Two-sided bounds on the π ionization energies of 3-fluorofuran

3-Fluorofuran, C₄H₃FO, is the planar ring O–CH–C(F)–CH–CH, numbered 1 to 5 in that order, with F6 on C3. The ring atoms lie on a circle in the yz plane, with z pointing from its centre to O1 and numbers increasing from +z towards +y, and outside bonds are radial. It has O1–C2 = 1.35, C2–C3 = 1.37, C3–C4 = 1.42, C4–C5 = 1.38, C5–O1 = 1.34, C3–F6 = 1.33 and C–H = 1.09 Å. Ĥ is the Coulomb Hamiltonian of 8 π electrons (36 more are frozen) in 6 orbitals: π₁² π₂² π₃² π₄² of Hartree–Fock (RHF) in cc-pVDZ, and the 2 virtual π combinations closest to the STO-3G space. Its rounded integrals define a finite-basis problem, not the continuum one. Energies are in eV, with totals counted from E(RHF) = −327.483 Eh. The Fock levels are π₁ −19.13 (76% on F6), π₂ −17.57 (59% on O1), π₃ −10.83 (39% on C4), π₄ −8.85 (40% on C2), π₅ 6.46 (34% on C5) and π₆ 9.29 (37% on C3). Percentages are uncertified weights of orbitals on atoms and, below, of vectors in excitations i → a of the RHF determinant (only the largest are listed).

ψ is the lowest of 105 ¹A′ states (in Cs). Bound the vertical ionization energies I₁ ≤ I₂ ≤ …, counted within each symmetry, to ²A″ states of C₄H₃FO⁺ in the same orbitals, with trial spaces of up to n + 1 holes and n particles (1h, 2h1p, …) and sharp floors under higher levels. Bounds are rounded outwards. Widths are taken from the printed bounds; other table entries, intermediate steps and diagnostics use unrounded values.

As exceptions, the intervals for I + ε and comparisons between bounds come from the printed numbers. In the tables, the Ritz value θ₁ is an upper bound, and so is rounded up.

A converged Temple bound fixes ψ's energy at −1.3564. Counted from there, Ritz values θ_j are upper bounds on I_j. Let W be the Gram matrix of their residuals, with W₁₁ = σ₁². Let β_m be level m + 1, rounded down after an untimed diagonalization and proved by a Cholesky factorization, so that I_(m+1) ≥ β_m. If θ_m < β_m, the eigenvalues of the m×m matrix θ_j δ_jk − W_jk/√((β_m − θ_j)(β_m − θ_k)) are lower bounds on I₁ to I_m (Lehmann; Temple for m = 1).

²A″ has 210 states, beginning with 94% π₄ hole, 91% π₃ hole, 46% π₄² → π₅ and 26% π₄² → π₅, and β₁ = 10.55, β₂ = 14.83 and β₃ = 17.12. The bare π₄ hole has θ = 8.853 + 1.356, and 29% of its variance is from 2h1p terms; its largest part is 15% π₃ π₄² → π₅ π₆. At 3h2p, θ₁ = 9.096, θ₂ = 10.590, W₁₁ = 1.059, W₂₂ = 1.575 and |W₁₂| = 0.01553. Temple gives I₁ ≥ 9.096 − 1.059/(10.55 − 9.096) ≈ 8.36. For m = 2 the diagonal is 9.096 − 1.059/5.734 = 8.91 and 10.590 − 1.575/4.240 = 10.22, and the coupling 0.01553/√(5.734×4.240) = 0.00315, so I₁ ≥ 8.91 and I₂ ≥ 10.21.
space | size | ms | θ₁ | σ₁ | I₁ ≥ (m = 1) | I₁ ≥ (m = 2) | I₁ ≥ (m = 3) | I₂ without β₁
1h | 4 | 0.6 | 10.21 | 4.86 | −59.22 | 0.15 | – | [5.10, 12.19]
2h1p | 36 | 0.7 | 9.74 | 4.15 | −11.31 | 5.28 | 3.62 | [7.39, 11.46]
3h2p | 120 | 1 | 9.10 | 1.03 | 8.36 | 8.91 | 8.96 | [10.31, 10.60]
4h3p | 190 | 2 | 9.074 | 0.462 | 8.929 | 9.036 | 9.046 | [10.485, 10.562]
At 1h, m = 2 is 6.9 times as tight as Temple.

The best bounds, including those from β, compare with Koopmans' theorem (ε is the Fock level, as rounded) as follows, for the distinct tabulated levels enclosed to within 2 eV:
state | largest part | I | width/I | Koopmans' −ε | I + ε
1 ²A″ | 94% π₄ hole | [9.046, 9.074] | 0.31% | 8.85 | [0.196, 0.224]
2 ²A″ | 91% π₃ hole | [10.55, 10.562] | 0.11% | 10.83 | [−0.280, −0.268]